3-state Potts chain, with J₁ and J₃

Each site of an infinite chain has a colour s, which is a, b or c. The energy is the sum over i of w = J₁δ(sᵢ₋₁, sᵢ) + J₃δ(sᵢ₋₃, sᵢ). Bound the least energy per site, E₀, over all sequences, for (J₁, J₃) = (−5, 2), (−1, 1) and (−1, 2).

The colours are equivalent, so after each step they are renamed in order of first appearance in the state. A sequence is a walk v → v′ on 5 states, the last three symbols, and w(x) is the cost of appending x. For any function u, u(v′) − u(v) telescopes, so E₀ ≥ min [w + u(v′) − u(v)] over all steps. Any cycle's mean cost is an upper bound, and the best u reaches the minimum mean cycle.

For (−5, 2), no step is cheaper than appending b to aab, so E₀ ≥ −5. Howard's policy iteration chooses one step p from each state, at first the cheapest. It keeps the best cycle, reroutes the states that miss it, and solves u(v) = w − (cycle mean) + u(v′) along p. The next round takes the steps of least w + u(v′). The table gives each round's p, after rerouting, and its u.

v | w(a) | w(b) | w(c) | p₁ | u₁ | p₂ | u₂
aaa | −3 | 0 | 0 | a | 0 | b | 0
aab | 2 | −5 | 0 | b | −4 | b | −10/3
aba | −3 | 0 | 0 | a | −2 | a | −4/3
abb | 2 | −5 | 0 | b | −2 | b | −5/3
abc | 2 | 0 | −5 | c | −4 | c | −10/3

Gaps are relative to the full range of the energy per site, from the minimum to the maximum mean cycle, 16/3.
Round 1: repeating (a) gives E₀ ≤ −3. A worst step, aaa → aab, gives E₀ ≥ −4, a gap of 19%.
Round 2: repeating (aaabbb) gives E₀ ≤ −10/3. Take u = u₂. Then no excess Δ = w + u(v′) − u(v) + 10/3 is negative:

v | u | Δ(a) | Δ(b) | Δ(c)
aaa | 0 | 1/3 | 0 | 0
aab | −10/3 | 22/3 | 0 | 10/3
aba | −4/3 | 0 | 10/3 | 4/3
abb | −5/3 | 11/3 | 0 | 5/3
abc | −10/3 | 16/3 | 16/3 | 0

Δ vanishes along aab → abb → aaa → aab, which repeats (aaabbb), so E₀ = 2J₁/3 = −10/3. In all, 4 steps on 3 states lie on such cycles. The largest eigenvalue of their adjacency matrix is the root 1.2599 of x³ − 2, whose logarithm, 0.231, is the residual entropy per site. Now vary J₁ alone. As E₀ is concave, certificates at the crossings and limits (not shown) prove the whole table.

a ground state | E₀ | range
(a) | 2 + J₁ | J₁ ≤ −6
(aaabbb) | 2J₁/3 | −6 ≤ J₁ ≤ 0
(ab) | 0 | J₁ ≥ 0

For (−1, 1), no step is cheaper than appending b to aab, so E₀ ≥ −1.

v | w(a) | w(b) | w(c) | p₁ | u₁ | p₂ | u₂ | p₃ | u₃
aaa | 0 | 0 | 0 | a | 0 | b | 1/2 | b | 0
aab | 1 | −1 | 0 | b | −2 | b | 0 | b | −2/3
aba | 0 | 0 | 0 | a | −1 | c | 1/2 | c | 0
abb | 1 | −1 | 0 | b | −1 | c | 1/2 | b | −1/3
abc | 1 | 0 | −1 | c | −2 | c | 0 | c | −2/3

Gaps are relative to the full range, 5/3.
Round 1: repeating (a) gives E₀ ≤ 0. A worst step, aaa → aab, gives E₀ ≥ −2, a gap of 120%.
Round 2: repeating (aabbcc) gives E₀ ≤ −1/2. The worst step, abb → aaa, gives E₀ ≥ −1 + 1/2 − 1/2 = −1, a gap of 30%.
Round 3: repeating (aaabbb) gives E₀ ≤ −2/3. Take u = u₃. Then no excess Δ = w + u(v′) − u(v) + 2/3 is negative:

v | u | Δ(a) | Δ(b) | Δ(c)
aaa | 0 | 2/3 | 0 | 0
aab | −2/3 | 7/3 | 0 | 2/3
aba | 0 | 1/3 | 2/3 | 0
abb | −1/3 | 4/3 | 0 | 1/3
abc | −2/3 | 5/3 | 4/3 | 0

Δ vanishes along aab → abb → aaa → aab, which repeats (aaabbb), so E₀ = 2J₁/3 = −2/3. In all, 4 steps on 3 states lie on such cycles. The largest eigenvalue of their adjacency matrix is the root 1.2599 of x³ − 2, whose logarithm, 0.231, is the residual entropy per site. Now vary J₁ alone.

a ground state | E₀ | range
(a) | 1 + J₁ | J₁ ≤ −3
(aaabbb) | 2J₁/3 | −3 ≤ J₁ ≤ 0
(ab) | 0 | J₁ ≥ 0

For (−1, 2), no step is cheaper than appending b to aab, so E₀ ≥ −1.

v | w(a) | w(b) | w(c) | p₁ | u₁
aaa | 1 | 0 | 0 | b | 0
aab | 2 | −1 | 0 | b | −2/3
aba | 1 | 0 | 0 | c | 0
abb | 2 | −1 | 0 | b | −1/3
abc | 2 | 0 | −1 | c | −2/3

Round 1: repeating (aaabbb) gives E₀ ≤ −2/3. Take u = u₁. Then no excess Δ = w + u(v′) − u(v) + 2/3 is negative:

v | u | Δ(a) | Δ(b) | Δ(c)
aaa | 0 | 5/3 | 0 | 0
aab | −2/3 | 10/3 | 0 | 2/3
aba | 0 | 4/3 | 2/3 | 0
abb | −1/3 | 7/3 | 0 | 1/3
abc | −2/3 | 8/3 | 4/3 | 0

Δ vanishes along aab → abb → aaa → aab, which repeats (aaabbb), so E₀ = 2J₁/3 = −2/3. In all, 4 steps on 3 states lie on such cycles. The largest eigenvalue of their adjacency matrix is the root 1.2599 of x³ − 2, whose logarithm, 0.231, is the residual entropy per site. Now vary J₁ alone.

a ground state | E₀ | range
(a) | 2 + J₁ | J₁ ≤ −6
(aaabbb) | 2J₁/3 | −6 ≤ J₁ ≤ 0
(ab) | 0 | J₁ ≥ 0